Heat-bath dynamics of an Ising chain with second-neighbour coupling

Each site of an infinite chain has a spin + or −. A configuration's weight has a factor 1/3 for each pair of equal neighbours, 1/3 for each equal pair at distance 2 and 4 for each + spin. At rate 1 each site is redrawn given all the others. Bound the generator's gap Δ in equilibrium.

All bounds are rounded outwards (lower ones down, upper ones up), and net rates are rounded down. The percentage width comes from the printed bounds, as does the percentage after “at least”, which is rounded down.

Minus the generator is H = Σhᵢ, with projectors hᵢ = 1 − (conditional average over site i). In each context, with a dot for that site, the odds of +:− are
4:81 in ++·++
4:9 in ++·+− ++·−+ +−·++ −+·++
4:1 in ++·−− +−·+− +−·−+ −+·+− −+·−+ −−·++
36:1 in +−·−− −+·−− −−·+− −−·−+
324:1 in −−·−−

Path coupling gives Δ ≥ κ if a one-site difference between two copies always heals faster, by κ, than it spreads. It spreads to a neighbour at the difference of that neighbour's two flip rates. The worst contexts, one for each net rate:
context | healing rate | spreading rates at offsets −2,−1,1,2 | net
++−−·+−−+ | 1 | 32/65, 32/65, 288/12025, 32/65 | −0.501
++++·++−+ | 1 | 288/1105, 288/1105, 32/65, 32/65 | −43/85
+++−·−++− | 1 | 32/65, 32/65, 32/65, 32/185 | −0.650
++++·−−++ | 1 | 288/1105, 32/65, 32/65, 32/65 | −163/221
+++−·−+++ | 1 | 32/65, 32/65, 32/65, 32/65 | −63/65
So it fails.

H² is H plus anticommutators, and only nearby ones can be negative. They obey {hᵢ,hⱼ} ≥ −c(hᵢ + hⱼ), with c the largest canonical correlation below 1 between the two sites, given the rest. The leading cases at each distance, one for each nonzero value:
context | joint weights | c²
++··++ | [[16,324], [324,729]] | 93312²/(340·1053·340·1053) = 82944/1221025
++··+− | [[16,36], [324,81]] | 10368²/(52·405·340·117) = 9216/71825
++··−+ | [[16,36], [36,9]] | 1152²/(52·45·52·45) = 1024/4225
++··−− | [[16,4], [36,1]] | 128²/(20·37·52·5) = 1024/12025
+−··−+ | [[144,36], [36,1]] | 1152²/(180·37·180·37) = 1024/34225
+−··−− | [[1296,36], [324,1]] | 10368²/(1332·325·1620·37) = 9216/2224625
−−··−− | [[11664,324], [324,1]] | 93312²/(11988·325·11988·325) = 82944/144600625
++·+·++ | [[16,324], [324,729]] | 93312²/(340·1053·340·1053) = 82944/1221025
++·+·+− | [[16,36], [324,81]] | 10368²/(52·405·340·117) = 9216/71825
++·+·−− | [[16,4], [324,9]] | 1152²/(20·333·340·13) = 9216/204425
++·−·++ | [[16,36], [36,9]] | 1152²/(52·45·52·45) = 1024/4225
++·−·+− | [[16,4], [36,1]] | 128²/(20·37·52·5) = 1024/12025
++·−·−− | [[144,4], [324,1]] | 1152²/(148·325·468·5) = 9216/781625
+−·−·+− | [[144,36], [36,1]] | 1152²/(180·37·180·37) = 1024/34225
So c ≤ 32/65 and 32/65 at distances 1 and 2: H² ≥ (1 − 2Σc)H has coefficient −63/65 and fails.

The transfer matrix on ++, +−, −+, −− is [[4,9,0,0], [0,0,12,3], [12,3,0,0], [0,0,36,1]]/9. From 729x⁴ − 405x³ − 288x² − 1440x − 1024 = 0 its top eigenvalue is 1.724, with left vector (1, 0.7657, 0.9595, 0.1583) and right (1, 1.279, 1.021, 2.532). Unrounded, these give P(+++) = 0.0767, P(++−) = 0.2209, P(+−+) = 0.1800, P(+−−) = 0.1116, P(−++) = 0.2209, P(−+−) = 0.0706, P(−−+) = 0.1116, P(−−−) = 0.0077.

Upper bounds. A test function Σₓe^(ikx)uₓ gives Δ ≤ f/S, its Dirichlet form over its variance, per site. Below, [w] is 1 where the string w occurs and 0 elsewhere. For u = spin at k = 2π/3, f sums probability × rate × |change|² over one direction of each move that contributes: ++(−→+)++ 0.103 × 4/85 × 4; ++(−→+)+− 0.0330 × 4/13 × 4; ++(−→+)−+ 0.0791 × 4/13 × 4; ++(−→+)−− 0.00545 × 4/5 × 4; −+(−→+)++ 0.0330 × 4/13 × 4; −+(−→+)+− 0.0106 × 4/5 × 4; −+(−→+)−+ 0.0253 × 4/5 × 4; −+(−→+)−− 0.00174 × 36/37 × 4; +−(−→+)++ 0.0791 × 4/13 × 4; +−(−→+)+− 0.0253 × 4/5 × 4; +−(−→+)−+ 0.00673 × 4/5 × 4; +−(−→+)−− 0.000464 × 36/37 × 4; −−(−→+)++ 0.00545 × 4/5 × 4; −−(−→+)+− 0.00174 × 36/37 × 4; −−(−→+)−+ 0.000464 × 36/37 × 4; −−(−→+)−− 0.0000319 × 324/325 × 4. S is the Fourier sum of the covariances at all distances, and both come from unrounded values. The best few distinct bounds from each length of string, with k the best multiple of π/2 or π/3 for each u:
u | mean | covariance at distance 0, 1, … | k | S | f | Δ ≤
spin | 0.178 | 0.968, −0.198, −0.362 | 2π/3 | 1.83 | 0.565 | 0.309
[++] | 0.298 | 0.209, −0.0118, −0.0688 | π/2 | 0.4026 | 0.1686 | 0.419
[+−] | 0.292 | 0.207, −0.0850, −0.0414 | 2π/3 | 0.422 | 0.192 | 0.455
[++−] | 0.221 | 0.172, −0.0488, −0.0488 | π/2 | 0.2915 | 0.1552 | 0.533
[+−+] | 0.180 | 0.148, −0.0324, −0.00547 | 2π/3 | 0.2795 | 0.1291 | 0.462
[−++−] | 0.164 | 0.137, −0.0269, −0.0269, 0.0300 | 2π/3 | 0.256 | 0.114 | 0.446
Optimizing u on 3, 4, 5, 7, 9 sites (4, 8, 16, 64, 256 parameters, 0.4 s) gives Δ ≤ 0.225, 0.2238, 0.2215, 0.2212, 0.2211 at k = 7π/12.

Lower bounds. Let εₘ be the least nonzero level of m consecutive terms with the worst fixed boundary. Terms more than 2 apart commute, so their products are ≥ 0, and ‖h‖ ≤ 1. Squaring the block and adding its translates, as Knabe did, then gives Δ ≥ (mεₘ − 2²)/(m − 2), which no length below makes positive. A semidefinite program also finds a γ for which H² − γH splits into positive m-term pieces and positive distant products, so Δ ≥ γ.
m | largest matrix | εₘ ≥ | that boundary | unknowns in the program | γ | seconds
3 | 8 | 0.5142 | +−…−+ | 96 | 0.120 | 0.06
4 | 16 | 0.4001 | +−…−+ | 448 | 0.186 | 0.1
5 | 32 | 0.3718 | −+…+− | 1920 | 0.205 | 2
6 | 64 | 0.3243 | ++…−+ | 7936 | 0.2143 | 69
7 | 128 | 0.3011 | ++…++ | – | not run | 0.1
8 | 256 | 0.2807 | +−…−+ | – | not run | 0.5

So 0.2143 ≤ Δ ≤ 0.2211, a width of 3.1% of the upper bound. The level ε₈ exceeds Δ by at least 26%.